¹⁴⁰Ce in the g7/2–d5/2–d3/2–h11/2–s1/2 shell model with a Gaussian force

¹⁴⁰Ce is modelled as eight protons outside an inert ¹³²Sn core, in the finite basis of the orbits 0g7/2, 1d5/2, 1d3/2, 0h11/2 and 2s1/2 at ε = 0, 1, 2.4, 2.8 and 3 MeV. They interact only through the force v exp(−r₁₂²/(0.8 b)²), for oscillator orbitals of length b, with v = −40 MeV in spin singlets and 0 MeV in triplets. Bound the ground-state energy E, the lowest of 646,430 levels.

Bounds are rounded outwards (lower ones down, upper ones up). Gaps come from the printed numbers, and each set of other percentages is rounded to sum to 100%, counting any unlisted rest.

Some diagonal elements of the interaction V, in MeV:
g7/2–g7/2, J = 0, 2, 4, 6: −1.30, −0.49, −0.24, −0.13
g7/2–d5/2, J = 1…6: 0, −0.07, −0.04, −0.17, −0.06, −0.58
g7/2–d3/2, J = 2…5: −0.63, −0.11, −0.20, −0.02
d5/2–d5/2, J = 0, 2, 4: −1.31, −0.43, −0.22
d5/2–d3/2, J = 1…4: 0, −0.21, 0, −0.87
d3/2–d3/2, J = 0, 2: −0.87, −0.25
Between J = 0 pairs in g7/2, d5/2, d3/2, h11/2, s1/2, V ≈ [−1.30, −0.53, −0.43, −1.26, −0.24; −0.53, −1.31, −1.07, −0.64, −0.50; −0.43, −1.07, −0.87, −0.53, −0.41; −1.26, −0.64, −0.53, −1.43, −0.30; −0.24, −0.50, −0.41, −0.30, −1.29].

Average over all determinants of (g7/2)⁸. Pair counts times means of the unrounded V are 28·(−0.2696) for g7/2–g7/2. With Σε = 0, this centroid gives E ≤ −7.54.

H is the sum over 28 pairs of V + (ε₁ + ε₂)/7, whose lowest eigenvalues are at least −3.273 (J = 0⁺), −1.631 (J = 2⁺), −1.060 (J = 0⁺) and −0.952 (J = 4⁺). So E ≥ 28·(−3.273) ≥ −91.65. By Yang's bound one pair state holds at most 8·26/(2·32) = 13/4 pairs, so filling the multiplets gives E ≥ (13/4)·(−3.273) + (65/4)·(−1.631) + (13/4)·(−1.060) + (21/4)·(−0.952) ≥ −45.59.

Minimizing ⟨H⟩ over two-body density matrices that obey necessary conditions gives a lower bound. Coupled to good angular momentum, the matrix has 160 entries. D, Q and G require ⟨O†O⟩ ≥ 0 for O = aa, a†a† and a†a, and T1 and T2 require ⟨O†O + OO†⟩ ≥ 0 for a†a†a† and a†a†a, in blocks labelled by the rank and parity of O. Where a row's optimum clearly violates a block not yet imposed, one is named.
conditions | blocks, largest size | E ≥ | gap | violated eigenvalue | time
D | 17, 9 | −91.621 | 3937% | G(1⁺): −2.0 | 50 ms
DQ | 34, 9 | −91.621 | 3937% | G(1⁺): −2.0 | 0.1 s
DG | 37, 14 | −9.945 | 15% | T2(3/2⁺): −0.092 | 0.3 s
DQG | 54, 14 | −9.945 | 15% | T2(3/2⁺): −0.092 | 0.3 s
+T1 | 81, 37 | −9.936 | 15% | T2(3/2⁺): −0.054 | 2 s
+T2 | 112, 118 | −9.699 | 3.6% | – | 19 s
From above, Hartree–Fock (0.2 s) gives −7.549, seniority 0 (49 states, 40 ms) gives −9.576 and diagonalization in the better parity sector (323,682 states, 28 s) gives −9.623. So −9.699 ≤ E ≤ −9.623 MeV, with the lower bound from the +T2 row, whose own certificate isn't printed. Gaps to that upper bound are shares of 2.083 MeV, the trial state's gain below the centroid.

In the trial state, the DQG certificate's squares make up its gap of 0.322 MeV (D 57%, G 43%). Of its 20 G blocks, these matter most. Listed, from unrounded values, are the lowest eigenvalue at the DQ optimum, the MeV lost if the block is dropped, its squares' value in the trial state, and the main transitions in its leading square.
block | eigenvalue | loss | value | transitions
(1⁺) | −2.02 | 8.9 | 0.02 | 48% h11/2→h11/2, 16% d5/2→d5/2, 15% d3/2→d5/2
(3⁺) | −2.02 | 1.3 | 0.01 | 25% s1/2→d5/2, 21% h11/2→h11/2, 19% d5/2→d5/2
(2⁻) | −1.33 | 0.68 | 0.02 | 94% h11/2→g7/2, 6% g7/2→h11/2
(5⁺) | −2.02 | 0.29 | 0.01 | 94% h11/2→h11/2
(2⁺) | −1.95 | 0.19 | 0.03 | 32% d5/2→g7/2, 18% d3/2→d5/2, 16% d3/2→g7/2
(4⁻) | −1.38 | 0.091 | 0.01 | 37% h11/2→d3/2, 33% h11/2→g7/2, 19% d3/2→h11/2
(3⁻) | −1.38 | 0.077 | 0.01 | 58% h11/2→g7/2, 33% h11/2→d5/2, 7% d5/2→h11/2
(4⁺) | −1.95 | 0.050 | 0.02 | 42% d3/2→d5/2, 21% d5/2→g7/2, 18% s1/2→g7/2

The orbits' occupations (uncertified), and the number of pairs in the fullest J = 0 state, with I the total spin:
optimum | g7/2 | d5/2 | d3/2 | h11/2 | s1/2 | pairs | ⟨I²⟩
DQ | 2.50 | 2.02 | 1.09 | 1.92 | 0.47 | 28.00 | −781.2
DQG | 5.37 | 1.73 | 0.29 | 0.52 | 0.09 | 2.33 | 0.0
+T1 | 5.39 | 1.71 | 0.29 | 0.53 | 0.09 | 2.32 | 0.0
+T2 | 5.62 | 1.55 | 0.26 | 0.50 | 0.07 | 2.29 | 0.5
Hartree–Fock | 8.00 | 0 | 0 | 0 | 0 | 1.00 | 0
seniority 0 | 5.54 | 1.58 | 0.28 | 0.53 | 0.07 | 2.37 | 0
diagonalization | 5.61 | 1.55 | 0.27 | 0.51 | 0.06 | 2.33 | 0.0

With ⟨H⟩ ≤ −9.62 added, the last rung proves that the lowest state has, on average, 4.94 to 6.28 nucleons in g7/2, 1.01 to 2.14 in d5/2, 0.11 to 0.48 in d3/2, 0.28 to 0.78 in h11/2 and 0.00 to 0.18 in s1/2. So g7/2 holds at least 1.72 fewer than the 8 of simple filling.